Raising a lower bound with cutting planes, one fixed square at a time: 4 electrons in 5 orbitals of the pentadienyl cation with the three bonds at C5 each 24° out of plane

The pentadienyl cation (C₅H₇⁺, SMILES C=C[CH+]C=C, with its heavy atoms numbered from the left), with the three bonds at C5 each 24° out of plane. Bond lengths in Å: C1–C2, C4–C5 1.36; C2–C3, C3–C4 1.40. We keep 4 electrons in 5 atom-centred combinations of RHF/6-31G orbitals, and freeze the other 32. They are 1 = p(C1), 2 = p(C2), 3 = p(C3), 4 = p(C4), 5 = p(C5).

Let a_p and b_p remove an up and a down electron from orbital p, and E_pq = a_p†a_q + b_p†b_q. Then H = Σ h_pq E_pq + ½ Σ (pq|rs) (E_pq E_rs − δ_qr E_ps) is defined by these rounded integrals, with h_pq = h_qp and (pq|rs) = (qp|rs) = (rs|pq). Any others are set to zero. That can drop small repulsion integrals, apart from their mean field, which we add to h. With that and the rounding, this H is only a model of the active space. Energies are in millihartree.
h11 = −1077, h22 = −1289, h33 = −1326, h44 = −1309, h55 = −1142, h12 = −136, h13 = 9, h14 = 3, h15 = 1, h23 = −125, h24 = 5, h25 = 3, h34 = −131, h35 = 3, h45 = −148
(11|11) = 618, (11|22) = 327, (11|33) = 206, (11|44) = 138, (11|55) = 108, (22|22) = 630, (22|33) = 323, (22|44) = 202, (22|55) = 139, (33|33) = 638, (33|44) = 323, (33|55) = 208, (44|44) = 630, (44|55) = 336, (55|55) = 623
(12|12) = 5, (23|23) = 4, (34|34) = 4, (45|45) = 9
(11|12) = −11, (11|14) = 3, (11|15) = 2, (11|23) = −2, (11|34) = −2, (22|12) = −12, (22|23) = −8, (22|24) = 2, (22|25) = 3, (22|34) = −4, (22|45) = −2, (33|12) = −3, (33|23) = −9, (33|34) = −10, (33|45) = −3, (44|12) = −2, (44|13) = −2, (44|14) = 3, (44|23) = −4, (44|24) = 2, (44|34) = −8, (44|35) = 3, (44|45) = −6, (55|15) = 3, (55|23) = −2, (55|25) = 3, (55|35) = −3, (55|45) = −14

E₀ is the lowest energy of this finite-basis H for 4 electrons with total spin 0. ⟨H⟩ is linear in the moments γ_pq = ⟨E_pq⟩ and Γ(pq|rs) = ⟨E_pq E_rs⟩ − δ_qr γ_ps, the spin-free one- and two-electron reduced density matrices (RDMs). As H is real, we can take the state to be real, with γ_pq = γ_qp and Γ(pq|rs) = Γ(rs|pq) = Γ(qp|sr). Minimizing ⟨H⟩ over all values of the moments that meet a chosen set of necessary conditions is a semidefinite program, and gives a lower bound (the variational 2-RDM method, or bootstrap).

Our operators are the excitations E_pq, the triplet excitations M_pq = √6 b_p†a_q, the singlet pairs S_pq = b_q a_p + b_p a_q, the triplet pairs T_pq = √6 a_q a_p, the hole pairs S† and T†, and c_p = √2 a_p and c†. The square roots only clear fractions. Averaging a state over all directions of its spin leaves γ and Γ unchanged, so we always do so, for trial states too. Then γ and Γ determine the averages of our operators' products, through ⟨a_p†a_q⟩ = γ_pq/2, ⟨a_p†b_r†b_s a_q⟩ = [2Γ(pq|rs) + Γ(ps|rq)]/6 and ⟨a_p†a_r†a_s a_q⟩ = [Γ(pq|rs) − Γ(ps|rq)]/6, and the same with a and b exchanged.

The N-representability conditions that we impose are:
- Sum rules, two for the number of electrons and one for the total spin: Σ γ_pp = 4, Σ_r Γ(pq|rr) = 3γ_pq and Σ_r Γ(pr|rq) = 0.
- The square O†O has ⟨O†O⟩ ≥ 0 for every real combination O of the operators in a chosen basis, so that their moment matrix ⟨A†B⟩ is positive semidefinite. It has a block for each type of operator, and the constant 1 counts as type E. Complete blocks give the P (S, T), Q (S†, T†) and G (E, M) conditions.

For a cubic operator O, the three-body terms cancel in the anticommutator {O†, O} = O†O + OO†, which we take as its square. So ⟨{O†, O}⟩ ≥ 0 is one more condition on the same moments (Erdahl). Cubic operators in the basis get blocks of their own, with entries ⟨{A†, B}⟩. The blocks Ec and Ma hold the products E_pq c_r (spin 1/2) and M_pq a_r (spin 3/2), and if complete they give the T2 condition. Sc and Ta hold S_pq c_r (spin 1/2) and T_pq a_r (spin 3/2), and give T1. Not all are independent, as S_pq c_r + S_qr c_p + S_rp c_q = 0.

This H is small enough to diagonalize, so we do that first. To make a trial state, we take the main kets of the exact lowest state, and optimize and round their amplitudes. This trial state, which we don't normalize, gives an upper bound. In its kets, pq creates the singlet pair a_p†b_q† + a_q†b_p†, and pp creates a_p†b_p†.
ψ = 200|12 45⟩ + 196|22 45⟩ + 174|12 44⟩ + 165|22 44⟩ + 126|23 45⟩ + 111|13 45⟩ + 105|22 55⟩ + 102|12 35⟩ + 102|22 35⟩ + 102|23 44⟩ + 101|12 34⟩ + 98|13 44⟩ + 95|12 55⟩ + 91|22 34⟩ + 88|23 55⟩ + 79|11 45⟩ − 78|15 33⟩ + 77|11 44⟩ + 74|13 55⟩ − 67|25 33⟩ + 59|11 34⟩ + 57|11 35⟩ − 57|14 33⟩ − 46|24 33⟩ + 46|33 45⟩ − 39|25 44⟩ + 36|11 55⟩ − 36|15 34⟩ + 35|12 33⟩ − 33|15 44⟩ − 33|25 34⟩ − 32|15 23⟩ + 32|33 55⟩ + 30|33 44⟩ − 28|15 22⟩ − 27|14 22⟩ + 26|22 33⟩ − 25|14 23⟩ + 23|24 55⟩ + 21|11 33⟩ + 17|14 25⟩ + 17|14 55⟩ + 15|11 24⟩ + 13|11 25⟩ − 11|35 44⟩ + 8|34 55⟩ − 7|13 22⟩ + 5|11 23⟩
Its energy is U ≈ −4154.548, and its correlation energy, counted from the determinant of its most occupied natural orbitals, is 52. The orbitals hold 0.67, 0.99, 0.59, 0.96 and 0.79 electrons. By the gap we mean U minus the lower bound, and by a gain or loss a rise or fall of the lower bound. We also use E₀ to judge our progress and decide when to stop.

We start with every linear and quadratic operator in the basis. The bound is then −4158.81.

Instead of enlarging the basis, we now add cutting planes: single conditions ⟨{O†, O}⟩ ≥ 0, in which O has up to 5 terms with fixed coefficients. The most violated cut on a few operators is the lowest eigenvector of their moment matrix at the minimizer. We also try 1 − θ times that matrix plus θ times the trial state's, which favours an O that nearly annihilates ψ. The eigenvectors are scaled and rounded to integers.

If the square averages to −v at the minimizer and to s in ψ, then moving the minimizer a fraction v/(v + s) of the way to ψ satisfies the cut. So its gain has the ceiling gap × v/(v + s). At each step we search the cubic operators for small sets that give a violated cut, and shortlist up to ten by cheap estimates that use ψ. We make their cuts for θ = 0, 0.5, 0.8 and 0.95, and discard any that the minimizer satisfies. We try the rest by solving again, and keep the best. Those that we show or work through are picked afterwards: the winner, and a random sample that favours cuts from the same set. Choices are made before rounding, and ties or very near ties are broken arbitrarily. Gains, losses and computed bounds follow from the rounded gaps, so a very small gain or loss shows as zero. Moments, matrix entries, weights and other diagnostics are each rounded from unrounded values, so they can disagree in the last digits, or show as zero when small. Numbers are computed in floating point unless they are called proved. Proved bounds are rounded outwards, and the windows between them come from the printed numbers, as do percentages. By the minimizer we mean the optimal moments, taken near their analytic centre if they aren't unique.

The dual solution is a certificate: it writes ⟨H⟩ as the bound plus nonnegative terms, such as weighted squares. A term's slack is its value in ψ, so the slacks add up to the gap and show where the bound, or ψ, falls short. In a tight certificate, an operator's square can therefore have a large weight only if the operator nearly annihilates ψ. A certificate's split into squares isn't unique, so squares that we quote in different places can come from different splits.

Step 1. The gap is 4.26. We try 10 cuts, and show 7.
The minimizer has Γ(12|22) = 0.389 (0.401 in ψ; coefficient −24 in ⟨H⟩, counting every term with this moment) and Γ(22|22) = 0.372 (0.392 in ψ). For A = S22c1, B = S11c2, C = S33c1 and D = S34c1,
⟨{A†, A}⟩ = 8 − 4γ11 − 8γ22 + 4Γ(11|22) + 4Γ(22|22) = 0.6633
⟨{A†, B}⟩ = 4γ12 − 4Γ(11|12) − 4Γ(12|22) = 0.68087, ⟨{B†, B}⟩ = 8 − 8γ11 − 4γ22 + 4Γ(11|11) + 4Γ(11|22) = 0.7495
⟨{A†, C}⟩ = 4Γ(23|23) = 0.3094, ⟨{B†, C}⟩ = −4Γ(13|23) = −0.2126, ⟨{C†, C}⟩ = 8 − 4γ11 − 8γ33 + 4Γ(11|33) + 4Γ(33|33) = 2.341
⟨{A†, D}⟩ = 4Γ(23|24) = 0.044, ⟨{B†, D}⟩ = −2Γ(13|24) − 2Γ(14|23) = 0.097, ⟨{C†, D}⟩ = −4γ34 + 2Γ(11|34) + 4Γ(33|34) = −0.788, ⟨{D†, D}⟩ = 4 − 2γ11 − 2γ33 − 2γ44 + Γ(11|33) + Γ(11|44) + 2Γ(33|44) + 2Γ(34|43) = 1.50
In ψ, these entries are 0.6927; 0.6393, 0.762; 0.339, −0.247, 2.47; 0.03, 0.08, −0.76, 1.43.
θ | O | ⟨{O†, O}⟩ | in ψ | ceiling | gain
0 | 8A − 7B − 2C − D | −4.6 | 1.2 | 3.4 | 0.80
0.8 | 11A − 10B − 3C − D | −8.9 | 2.2 | 3.4 | 0.80
0.95 | 12A − 11B − 3C − D | −11 | 2.6 | 3.4 | 0.85
0 | 6 S11c2 − 5 S22c1 + 2 S13c2 | −1.6 | 1.1 | 2.52 | 0.43
0.5 | 9 S22c1 − 8 S11c2 − 2 S33c1 | −4.9 | 2.6 | 2.78 | 0.56
0.95 | 15 S55c4 − 14 S44c5 + 4 S33c5 + 2 S23c5 − S12c5 | −12 | 7.1 | 2.68 | 0.47
0.8 | 11 S55c4 − 10 S44c5 − 4 S44c3 − 2 S45c3 | −7.2 | 3.3 | 2.92 | 0.60
We keep the square of 12 S22c1 − 11 S11c2 − 3 S33c1 − S34c1. To see why S22c1 and S11c2 go together, note that (S22c1)†|13 45⟩ = (S11c2)†|23 45⟩. These kets have amplitudes 111 and 126 in ψ, so they cancel in the adjoint of S22c1 − 0.88 S11c2. Its square averages to 0.16 in ψ, against 0.69 for S22c1 alone.

Step 2. The gap is 3.41. We try 10 cuts, and show 5.
Slack in each block or other part of the certificate, leaving out any that rounds to zero: E 1.02, M 0.72, S 0.72, S† 0.39, T 0.23, cuts 0.33.
Terms with most slack, taking at most one from each block: the square of E55 + 0.64 E44 − 0.64 E22 − 0.55 E33 + … with weight 37 has 0.7; the square of S22c1 − 0.92 S11c2 − 0.25 S33c1 − 0.08 S34c1 with weight 18 has 0.33.
The minimizer has Γ(44|45) = 0.395 (0.407 in ψ; coefficient −12 in ⟨H⟩) and Γ(45|55) = 0.259 (0.268 in ψ; coefficient −28 in ⟨H⟩). For A = S55c4, B = S44c5 and C = S35c4,
⟨{A†, A}⟩ = 8 − 4γ44 − 8γ55 + 4Γ(44|55) + 4Γ(55|55) = 0.506
⟨{A†, B}⟩ = 4γ45 − 4Γ(44|45) − 4Γ(45|55) = 0.520, ⟨{B†, B}⟩ = 8 − 8γ44 − 4γ55 + 4Γ(44|44) + 4Γ(44|55) = 0.594
⟨{A†, C}⟩ = −4γ35 + 2Γ(35|44) + 4Γ(35|55) = −0.508, ⟨{B†, C}⟩ = 2γ34 − 2Γ(34|44) − 2Γ(34|55) − 2Γ(35|54) = −0.326, ⟨{C†, C}⟩ = 4 − 2γ33 − 2γ44 − 2γ55 + Γ(33|44) + 2Γ(33|55) + 2Γ(35|53) + Γ(44|55) = 0.916
In ψ, these entries are 0.495; 0.477, 0.612; −0.513, −0.313, 0.90.
θ | O | ⟨{O†, O}⟩ | in ψ | ceiling | gain
0 | 3A − 2B + C | −0.14 | 0.25 | 1.22 | 0.07
0 | 11 S55c4 − 10 S44c5 + 2 S33c5 + S15c3 | −4.0 | 4.6 | 1.59 | 0.18
0.95 | 9 S55c4 − 8 S44c5 + 2 S33c5 | −1.6 | 3.7 | 1.03 | 0.06
0.8 | 12 S55c4 − 11 S44c5 + 3 S35c4 − 3 S44c3 | −6.3 | 2.2 | 2.53 | 0.41
0.95 | 8 S44c5 − 6 S55c4 + 3 S44c3 | −1.5 | 2.4 | 1.31 | 0.12
We keep the square of 12 S55c4 − 11 S44c5 + 3 S35c4 − 3 S44c3. Note that (S55c4)†|12 34⟩ = (S44c5)†|12 35⟩. These kets have amplitudes 101 and 102 in ψ, so they cancel in the adjoint of S55c4 − 0.99 S44c5. Its square averages to 0.15 in ψ, against 0.49 for S55c4 alone.

Step 3. The gap is 3.00. We try 1 cut.
The minimizer has γ33 = 0.594 (0.587 in ψ) and Γ(35|53) = −0.135 (−0.126 in ψ; coefficient 0 in ⟨H⟩). For A = S35c4, B = S55c3, C = S33c5, D = S45c1 and F = S55c1,
⟨{A†, A}⟩ = 4 − 2γ33 − 2γ44 − 2γ55 + Γ(33|44) + 2Γ(33|55) + 2Γ(35|53) + Γ(44|55) = 0.8919
⟨{A†, B}⟩ = 2γ45 + 2Γ(34|53) − 2Γ(45|55) = 0.9405, ⟨{B†, B}⟩ = 8 − 4γ33 − 8γ55 + 4Γ(33|55) + 4Γ(55|55) = 1.685
⟨{A†, C}⟩ = 2γ34 − 2Γ(33|34) + 2Γ(35|54) = 1.0322, ⟨{B†, C}⟩ = 4γ35 − 4Γ(33|35) − 4Γ(35|55) = 0.473, ⟨{C†, C}⟩ = 8 − 8γ33 − 4γ55 + 4Γ(33|33) + 4Γ(33|55) = 2.272
⟨{A†, D}⟩ = γ13 − Γ(13|55) + Γ(14|43) − Γ(15|53) = 0.0554, ⟨{B†, D}⟩ = 2Γ(13|45) = 0.713, ⟨{C†, D}⟩ = −2Γ(13|43) = −0.150, ⟨{D†, D}⟩ = 4 − 2γ11 − 2γ44 − 2γ55 + Γ(11|44) + Γ(11|55) + 2Γ(44|55) + 2Γ(45|54) = 2.237
⟨{A†, F}⟩ = 2Γ(14|53) = −0.3130, ⟨{B†, F}⟩ = −4γ13 + 4Γ(13|55) = −0.186, ⟨{C†, F}⟩ = −4Γ(13|53) = −0.213, ⟨{D†, F}⟩ = −4γ45 + 2Γ(11|45) + 4Γ(45|55) = −1.072, ⟨{F†, F}⟩ = 8 − 4γ11 − 8γ55 + 4Γ(11|55) + 4Γ(55|55) = 1.528
In ψ, these entries are 0.8973; 0.9338, 1.689; 1.0194, 0.472, 2.319; 0.0636, 0.693, −0.153, 2.252; −0.3213, −0.177, −0.208, −1.071, 1.587.
θ | O | ⟨{O†, O}⟩ | in ψ | ceiling | gain
0 | 7A − 4B − 2C + 2D + 2F | −0.51 | 1.2 | 0.89 | 0.02
We keep the square of 7 S35c4 − 4 S55c3 − 2 S33c5 + 2 S45c1 + 2 S55c1. Note that (S35c4)†|12 45⟩ = 0.5 (S55c3)†|12 44⟩. These kets have amplitudes 200 and 174 in ψ, so they cancel in the adjoint of S35c4 − 0.57 S55c3. Its square averages to 0.38 in ψ, against 0.90 for S35c4 alone.

Step 4. The gap is 2.978. We try 6 cuts, and show 4.
The minimizer has Γ(44|45) = 0.399 (0.407 in ψ; coefficient −12 in ⟨H⟩) and Γ(44|44) = 0.342 (0.351 in ψ). For A = S55c4, B = S44c5, C = S44c3 and D = S45c3,
⟨{A†, A}⟩ = 8 − 4γ44 − 8γ55 + 4Γ(44|55) + 4Γ(55|55) = 0.5037
⟨{A†, B}⟩ = 4γ45 − 4Γ(44|45) − 4Γ(45|55) = 0.49464, ⟨{B†, B}⟩ = 8 − 8γ44 − 4γ55 + 4Γ(44|44) + 4Γ(44|55) = 0.6014
⟨{A†, C}⟩ = −4Γ(35|45) = −0.3805, ⟨{B†, C}⟩ = −4γ35 + 4Γ(35|44) = −0.6562, ⟨{C†, C}⟩ = 8 − 4γ33 − 8γ44 + 4Γ(33|44) + 4Γ(44|44) = 1.074
⟨{A†, D}⟩ = 2γ35 + 2Γ(34|45) − 2Γ(35|55) = 0.9377, ⟨{B†, D}⟩ = 2γ34 − 2Γ(34|44) + 2Γ(35|54) = 0.8505, ⟨{C†, D}⟩ = −4γ45 + 2Γ(33|45) + 4Γ(44|45) = −0.751, ⟨{D†, D}⟩ = 4 − 2γ33 − 2γ44 − 2γ55 + Γ(33|44) + Γ(33|55) + 2Γ(44|55) + 2Γ(45|54) = 2.148
In ψ, these entries are 0.49495; 0.47675, 0.61151; −0.37345, −0.66918, 1.099; 0.92114, 0.85083, −0.7473, 2.159.
θ | O | ⟨{O†, O}⟩ | in ψ | ceiling | gain
0 | 21A − 19B − 7C − 4D | −1.5 | 11 | 0.36 | 0.004
0.5 | 16A − 15B − 6C − 3D | −0.74 | 6.9 | 0.288 | 0.003
0.8 | 11A − 10B − 4C − 2D | −0.22 | 3.3 | 0.186 | 0.001
0.5 | 17 S55c4 − 15 S44c5 + 6 S35c4 − 5 S44c3 + 2 S33c4 | −4.5 | 1.1 | 2.39 | 0.239
We keep the square of 17 S55c4 − 15 S44c5 + 6 S35c4 − 5 S44c3 + 2 S33c4.

With 4 cuts, the bound is −4157.287 and the gap is 2.739. We stop here, because our limited search finds no candidate that gains much, though a wider one might. These are the cuts' weights in the final certificate, and what each is now worth:
step | gain when added | weight now | loss if removed now
1 | 0.85 | 0.11 | 0.55
2 | 0.41 | 0 | 0.000
3 | 0.02 | 0.064 | 0.013
4 | 0.239 | 0.067 | 0.239
Putting the cuts' terms into the basis instead (13 more operators), so that the solver can choose the coefficients, leaves a gap of 2.249.

For comparison, we can always take the most violated cut that we find, with θ = 0. To offset the factors √6, we divide the violations in blocks Ma and Ta by 1.5 before comparing them. That gives these cuts and gaps: 8 S22c1 − 7 S11c2 − 2 S33c1 − S34c1 → 3.46; 10 S44c5 − 9 S55c4 − 2 S33c5 + 2 S44c3 − S33c4 → 2.980. After as many cuts, the search above had 3.00.

Completing every cubic block would leave a gap of 0.024.

The sum-of-squares certificate for the conditions that we chose, rounded to rational numbers and verified in exact arithmetic, proves E₀ ≥ −4157.288.

With the trial state, we have proved −4157.288 ≤ E₀ ≤ −4154.548, a window of 2.740, or 5.3% of ψ's correlation energy. Our earlier diagonalization gave E₀ ≈ −4154.564, so the lower bound is off by 2.724 and the upper by 0.016.